Effective mass along ∇z from the ground state's density, in a tetragonal lattice with space group P4/mnc

In the infinite continuum, H = −∇² + (∇²√ρ)/√ρ has ground state √ρ, where

ρ = 1 + 0.4 C₁ − 0.4 C₂
C₁ = cos x cos z + cos y cos z
C₂ = sin 2x sin y − sin x sin 2y

The coordinates are the phases of the reciprocal basis vectors, in which ∇² = ∂x² + ∂y² + 0.75∂z². For small k along ∇z the lowest band is φ|k|². Bound φ = m/m*, which is also a mean-field condensate's superfluid fraction at this density.

Bounds are rounded outwards (lower ones down, upper ones up). Percentages come from the printed numbers.

For periodic u, the state √ρ exp(iκ(z + u)) has energy κ²J, where J = ⟨ρ|∇(z + u)|²⟩ is a mean over the cell. The best u is exact to order κ², so φ = min J/0.75. Subdividing the cell proves 0.19 ≤ ρ ≤ 1.81, so φ ≥ 0.19. By Cauchy–Schwarz, any conserved current also gives a lower bound. A uniform one gives φ ≥ 1/⟨1/ρ⟩ ≥ 0.80, and straight streamlines (Leggett) the mean of each line's harmonic mean, φ ≥ 0.90. At fixed z, ρ averages to 1, so no u(z) improves on φ ≤ 1.

Any u has a residual r = ∇·ρ∇(z + u), and correcting it would lower J by exactly ⟨r (−∇·ρ∇)⁻¹ r⟩. Replacing ρ there by its extremes puts the minimum between J − R/0.19 and J − R/1.81, where R = ⟨r (−∇²)⁻¹ r⟩. These five waves are needed, with −∇²f = tf:

wave | t | mean square
f₁ = cos x sin z + cos y sin z | 1.75 | 1/2
f₂ = sin 2z | 3 | 1/2
f₃ = cos x cos y sin 2z | 5 | 1/8
f₄ = cos 2x sin 2z + cos 2y sin 2z | 7 | 1/2
f₅ = sin 3x sin y sin z − sin x sin 3y sin z | 10.75 | 1/4

∇z·∇C₁ = −0.75 f₁ and ∇z·∇C₂ = 0. So u = 0 has r = −0.3 f₁ and R = 0.3²×(1/2)/1.75 ≈ 0.02571, giving 0.819 ≤ φ ≤ 0.982, which gains nothing from below. Next vary u in f₁.

−∇·(C₁∇f₁) = (3/4) f₂ + (5/2) f₃ + (7/8) f₄
−∇·(C₂∇f₁) = (15/8) f₅

With coefficient c₁, J = 0.75 + 0.3 c₁ + 0.875 c₁². Near its minimum, u = −0.17 f₁ has J ≈ 0.7243 and
r = −0.0025 f₁ + 0.051 f₂ + 0.17 f₃ + 0.0595 f₄ − 0.1275 f₅.
Then R ≈ 0.00179 (its largest parts being 40% from f₃, 24% from f₂ and 21% from f₅), so 0.953 ≤ φ ≤ 0.965. The best u has the symmetry of ∇z·∇ρ, and all such waves up to a cutoff give:

symmetrized waves in u | J/0.75 ≤ | φ ≥ | φ ≤ | width/(1 − φ) | time
1 with t ≤ 1.75 | 0.966 | 0.952 | 0.965 | 35% | 5 ms
3 with t ≤ 5 | 0.9641 | 0.9582 | 0.9635 | 14% | 1 ms
7 with t ≤ 8 | 0.9635 | 0.9601 | 0.9632 | 8.3% | 2 ms
16 with t ≤ 15.75 | 0.96281 | 0.96235 | 0.96277 | 1.1% | 5 ms
37 with t ≤ 26.75 | 0.962712 | 0.962635 | 0.962704 | 0.18% | 0.9 ms
83 with t ≤ 44 | 0.9626956 | 0.9626859 | 0.9626946 | 0.023% | 2 ms
184 with t ≤ 75 | 0.96269335 | 0.96269261 | 0.96269327 | 0.0018% | 20 ms

So 1.03875245 ≤ m*/m ≤ 1.03875317. Second order in ρ − 1 gives 1 − 0.02571/0.75, which is provably too high, by about 8.1% of 1 − φ. Along ∇x, φ lies in [0.9308, 0.9309], so that direction is heavier.

Changing the modulation gives:

ρ | second order | certified φ
1 + 0.2 C₁ − 0.2 C₂ | 0.9914 | [0.9912, 0.9913]
1 − 0.4 C₂ | 1 | 1
1 + 0.4 C₁ | 0.9657 | [0.9633, 0.9634]